CH₂⁷⁺ as an isosceles triangle with an apex of 75°: a two-sided bound from Temple's inequality, with the next level bounded by Sturmians

An electron moves around these fixed nuclei, with positions (x, y, z) in bohr:
  1: charge 6 at (−0.001, 0, 0)
  2: charge 1 at (0.11, 0.085, 0)
  3: charge 1 at (0.11, −0.085, 0)
E is the ground-state energy. In atomic units, without the constant repulsion between the nuclei, H = −∇²/2 + V, where V is the sum over the nuclei of −(charge)/(distance from the nucleus). Write Δ for ∇².
A variational calculation with many Gaussians gives E ≈ −28.136 (computed). It guides the search, but the proof does not rely on it. The task is to bound E from both sides, without a basis set. Proved bounds are rounded outwards at each step, and the window comes from the printed bounds.

Let E₁ be the next level among states that are even in y and z, as the lowest one is. On these states (H − E)(H − E₁) ≥ 0, as no level lies between. For a trial state with mean ⟨H⟩ < E₁ and variance σ² = ⟨H²⟩ − ⟨H⟩², that gives
  ⟨H⟩ − σ²/(E₁ − ⟨H⟩) ≤ E ≤ ⟨H⟩ (Temple's inequality).
E₁ may be replaced by a proved lower bound that is still above ⟨H⟩, but not by a variational estimate, which is too high. So first bound E₁ from below.

Let T = (k² − ∇²)/2. By the Birman–Schwinger principle, H has as many levels below −k²/2 as −kT⁻¹V has eigenvalues above k. For one nucleus of charge Z, that operator's eigenvalues are Z/n, and its eigenfunctions are the Sturmians of shell n, which are hydrogen-like orbitals that all have the exponent k. Keep the shells n ≤ N on each nucleus, and raise its other eigenvalues to Z/(N + 1). In the inner product ⟨f|T|g⟩, that gives
  −kT⁻¹V ≤ C + F,
where the number C is the sum of Z/(N + 1) over the nuclei, and F is the sum of Z(1/n − 1/(N + 1)) times the projection on each shell that is kept. F has finite rank, so its eigenvalues are those of a small matrix of the Sturmians' overlaps. These are polynomials times exponentials, such as (1 + kR) exp(−kR) for two 1s Sturmians a distance R apart. If C plus F's second largest eigenvalue on these states is at most k, then E₁ ≥ −k²/2. Each step tries one more shell on each group of nuclei, up to N = 3, and keeps the best if it gains enough. Here are the smallest such k, rounded up, as shells are added, where N is listed for the groups of nuclei {1} and {2, 3}:
  N | size of the matrix | C | k | F's two largest eigenvalues | −k²/2, rounded down
  1, 1 | 2 | 4.000 | 4.11 | 3.815, 0.107 | −8.5
One more step, not shown, raises the bound by less than 5% of its distance from the computed E, so it is not kept. At k = 4.11, the condition was verified in interval arithmetic, which proves E₁ ≥ −8.5.

Terms that are alike share a coefficient, and are written as sums:
  Σ is over all the nuclei
  Σ_B is over nuclei 2 and 3
  Σ_K is over the pairs (1, 2) and (1, 3), 0.14 apart
  Σ_L is over the pair (2, 3), 0.17 apart
  Σ_T is over the triple (1, 2, 3)
Inside a sum, a, b and d are the electron's distances from the first, second and third nucleus. So |∇a| = 1 and Δa = 2/a, and c = ∇a·∇b is the cosine of the angle between the directions to the two nuclei. Also r² = x² + y² + z².

Now take ψ = P, with P a combination of Slater-like functions, so that Hψ = VP − ΔP/2. The variance is the mean square of Hψ/ψ − ⟨H⟩, the deviation of the local energy. The tables of regions show where that is large, but do not steer the search. Each round scans a fixed list of functions, with exponents and constants sized from the variational calculation, skipping any that are nearly combinations of those in use. Of the candidates that do not raise ⟨H⟩ too far, it keeps the one that gives the least σ². The others shown are sampled afterwards, favouring a low σ² or ⟨H⟩ but leaving out near-ties with the one kept. These rounds are only computed, and the last state is then treated rigorously.

Using the computed E, draw an exponent at random near 0.9√(−2E), and round it. Start with equal orbitals on all the nuclei, P = Σ(exp(−6.7a)).
Then ⟨H⟩ ≈ −26.1 and σ² ≈ 340. Temple's correction is about 340/18 ≈ 19.

Round 1. The variance comes from these regions:
  region | probability | share of σ² | mean deviation there
  within 0.05 of nucleus 1 | 1% | 28% | −70
  within 0.05 of nucleus 2 or 3 | 3% | 49% | 50
  in between | 78% | 23% | −1
  over 0.3 from every nucleus | 18% | under 0.5% | 1.1
Some of the candidates have these Laplacians:
  f = Σ_K(exp(−5.36a − 1.34b)), Δf = Σ_K((−10.72/a − 2.68/b + 1.7956(17 + 8c)) exp(−5.36a − 1.34b)).
  f = Σ_K(exp(−6.7a)/(0.5 + b)), Δf = Σ_K((−13.4/(a(0.5 + b)) + 44.89/(0.5 + b) − 2/(b(0.5 + b)²) + 13.4c/(0.5 + b)² + 2/(0.5 + b)³) exp(−6.7a)).
  f = Σ_B(exp(−6.7a)), Δf = Σ_B((44.89 − 13.4/a) exp(−6.7a)).
  f = Σ_B(a exp(−10a)), Δf = Σ_B((2/a − 40 + 100a) exp(−10a)).
  f = Σ_K(exp(−3.35a − 3.35b)/(a + b)), Δf = Σ_K((−6.7/(a(a + b)) − 6.7/(b(a + b)) + 22.445(1 + c)/(a + b) − 2/(a(a + b)²) − 2/(b(a + b)²) + 13.4(1 + c)/(a + b)² + 4(1 + c)/(a + b)³) exp(−3.35a − 3.35b)).
  f = Σ_K((b − a) exp(−6.7b)), Δf = Σ_K((−2/a + 2/b − 13.4(b − a)/b + 13.4(c − 1) + 44.89(b − a)) exp(−6.7b)).
With the coefficients that minimize σ² for each of the 90 candidates, the results include:
  function | its coefficient | ⟨H⟩ | σ²
  Σ_K(exp(−5.36a − 1.34b)) | −51 | −27.99 | 12.8
  Σ_K(exp(−6.7a)/(0.5 + b)) | 3.9 | −28.01 | 22.5
  Σ_B(exp(−6.7a)) | −0.90 | −27.99 | 7.49
  Σ_B(a exp(−10a)) | 4.9 | −25.75 | 205
  Σ_K(exp(−3.35a − 3.35b)/(a + b)) | no gain (meaning under about 1%)
  Σ_K((b − a) exp(−6.7b)) | 3.3 | −27.73 | 74.0
Keep Σ_B(exp(−6.7a)). Rounded, P = Σ(exp(−6.7a)) − 0.9 Σ_B(exp(−6.7a)).
Then ⟨H⟩ ≈ −27.99 and σ² ≈ 7.5. Temple's correction is about 7.5/19 ≈ 0.39.

Round 2. The variance comes from these regions:
  region | probability | share of σ² | mean deviation there
  within 0.05 of nucleus 1 | 3% | 8% | −0.8
  within 0.05 of nucleus 2 or 3 | 2% | 9% | −1
  in between | 78% | 65% | −0.6
  over 0.3 from every nucleus | 17% | 18% | 2.8
Some of the candidates have these Laplacians:
  f = z² exp(−10√(0.03 + r²)), Δf = (2 + 100r²z²/(0.03 + r²) + 10r²z²/((0.03 + r²)√(0.03 + r²)) − 70z²/√(0.03 + r²)) exp(−10√(0.03 + r²)).
  f = Σ_K(b exp(−6.7a)), Δf = Σ_K((2/b − 13.4b/a + 44.89b − 13.4c) exp(−6.7a)).
  f = Σ_K((a − b)² exp(−3.35a − 3.35b)), Δf = Σ_K((4(a − b)/a − 6.7(a − b)²/a − 4(a − b)/b − 6.7(a − b)²/b + 4(1 − c) + 22.445(1 + c)(a − b)²) exp(−3.35a − 3.35b)).
  f = Σ_L(b exp(−6.7a) + a exp(−6.7b)), Δf = Σ_L((2/b − 13.4b/a + 44.89b − 13.4c) exp(−6.7a) + (2/a − 13.4a/b + 44.89a − 13.4c) exp(−6.7b)).
With the coefficients that minimize σ² for each of the 88 candidates, the results include:
  function | its coefficient | ⟨H⟩ | σ²
  Σ_T((a + b + d) exp(−2.3a − 2.3b − 2.3d)) | −0.12 | −28.08 | 5.73
  z² exp(−10√(0.03 + r²)) | −3.0 | −28.01 | 6.97
  Σ_K(b exp(−6.7a)) | −0.25 | −28.13 | 2.99
  Σ_K((a − b)² exp(−3.35a − 3.35b)) | −0.86 | −28.00 | 5.14
  Σ_L(b exp(−6.7a) + a exp(−6.7b)) | −0.23 | −28.10 | 3.70
Keep Σ_K(b exp(−6.7a)). Rounded, P = Σ(exp(−6.7a)) − 0.92 Σ_B(exp(−6.7a)) − 0.25 Σ_K(b exp(−6.7a)).
Then ⟨H⟩ ≈ −28.13 and σ² ≈ 3.0. Temple's correction is about 3.0/20 ≈ 0.15.
One more round finds a smaller σ², but it is below the search's preset floor on σ², so that state is not kept, and the search stops.

For the last state kept, integration with interval arithmetic on boxes, with separate bounds at the nuclei and far away, gives −28.140 ≤ ⟨H⟩ ≤ −28.115 and σ² ≤ 3.03. Temple's correction is at most 3.03/19.6 ≤ 0.155, which proves −28.295 ≤ E ≤ −28.115, a window of 0.18.